Nucleation of superconductivity at a surface in a stepped magnetic field

The linearized Ginzburg–Landau operator H = −∂²/∂x² + (−i∂/∂y − A(x))² + V(x) acts in the continuum half-plane, with ∂ψ/∂x = 0 at x = 0. The field B = A′ is 0 for 0 < x < 2, 0.5 for 2 < x < 3 and 1 for x > 3, and A(0) = 0. V is −0.5 for 0 < x < 2, and otherwise 0. Enclose E, the bottom of the spectrum.

Bounds are rounded outwards (lower ones down, upper ones up), and the least values of G and the parabolas' minima are rounded down. Gaps come from the printed numbers.

Here A = 0, ½x − 1 and x − 2.5 in turn. For ψ = e^(iky)f(x), the potential for f is (A − k)² + V, with lowest level E(k).

From above, take f = 63 − 4x − 4x² on 0 < x < 3.5, and 0 elsewhere.
x | ∫f² | ∫f′² | ∫Af² | ∫A²f²
0 to 2 | 87886/15 | 992/3 | 0 | 0
2 to 3 | 12203/15 | 1744/3 | 1783/12 | 17173/420
3 to 3.5 | 1163/30 | 1352/3 | 973/40 | 13133/840
The best k is ⟨A⟩ ≈ 0.0258, with energy 0.2030 + 0.0084 − 0.0007 − 0.4365 (the last from V), so E ≤ −0.225.

At k = 0, for any continuous F, expanding ∫(f′ + Ff)² ≥ 0 bounds E(k) by the least of G = F′ − F² + A² + V.
x | F | G | least
0 to 0.25 | 0.2x | −0.3 − 0.04x² | −0.303
0.25 to 0.5 | 0.2x | −0.3 − 0.04x² | −0.310
0.5 to 0.75 | −0.02 + 0.24x | −0.2604 + 0.0096x − 0.0576x² | −0.286
0.75 to 1 | −0.02 + 0.24x | −0.2604 + 0.0096x − 0.0576x² | −0.309
1 to 1.25 | −0.06 + 0.28x | −0.2236 + 0.0336x − 0.0784x² | −0.305
1.25 to 1.5 | −0.16 + 0.36x | −0.1656 + 0.1152x − 0.1296x² | −0.285
1.5 to 1.75 | −0.28 + 0.44x | −0.1384 + 0.2464x − 0.1936x² | −0.301
1.75 to 2 | −0.56 + 0.6x | −0.2136 + 0.672x − 0.36x² | −0.310
2 to 2.25 | 0.32 + 0.16x | 1.0576 − 1.1024x + 0.2244x² | −0.287
2.25 to 2.5 | 0.32 + 0.16x | 1.0576 − 1.1024x + 0.2244x² | −0.297
2.5 to 2.75 | 0.32 + 0.16x | 1.0576 − 1.1024x + 0.2244x² | −0.296
2.75 to 3 | 0.32 + 0.16x | 1.0576 − 1.1024x + 0.2244x² | −0.277
above 3 | −1.6 + 0.8x | 4.49 − 2.44x + 0.36x² | 0.355
The boundary term has the right sign, as F(0) = 0 ≥ 0, so E(0) ≥ −0.310, against an uncertified estimate of −0.268.

Outside −2.5 ≤ k ≤ 3, |A − k| ≥ 2.5 for 0 ≤ x ≤ 3. Any zero of A − k then has 2.5 magnetic lengths of uniform field on each side. Cut out with Neumann ends, that oscillator starts above 0.98|B|, and the potential is higher everywhere else, so E(k) ≥ 0.98. In between, E(k) − k² is a minimum of functions linear in k, so it's concave and lies above its chords. Fine step potentials bound E(k) at each node:
k | E(k) ≥ | parabola below E back to the last node (rounded) | its minimum
−2.5 | 6.053 | – | –
0 | −0.269 | k² − 0.0288k − 0.2690 | −0.269 at 0
0.2 | −0.242 | k² − 0.0650k − 0.2690 | −0.271 at 0.03
1 | 0.553 | k² − 0.2063k − 0.2408 | −0.242 at 0.2
3 | 0.999 | k² − 3.7770k + 3.3300 | −0.237 at 1.89
The weakest stretch, 0 to 0.2, gives E ≥ −0.271.

Finite elements at k = 0.031 give E ≤ −0.269195. Adding nodes where the bound is weakest, with each E(k) bounded to five places:
nodes | weakest k | lower | gap/max abs(B) | seconds
2 | 0.71 | −4.3 | 4.0 | 0.5
4 | 0.09 | −0.2763 | 0.0071 | 0.8
6 | 0.03 | −0.269216 | 2.1e-5 | 1
With 6 nodes, the parabolas stay above the unrounded upper bound outside [0, 0.04], so any minimizing k lies there.

At k = 0.031, ⟨x⟩ ≈ 1.03, ⟨(A − k)²⟩ ≈ 0.0155 and E″ ≈ 1.9, and the regions hold 0.8850, 0.1007 and 0.0143 of the state (uncertified). The band dips at least 1.269 below the bulk Landau level 1.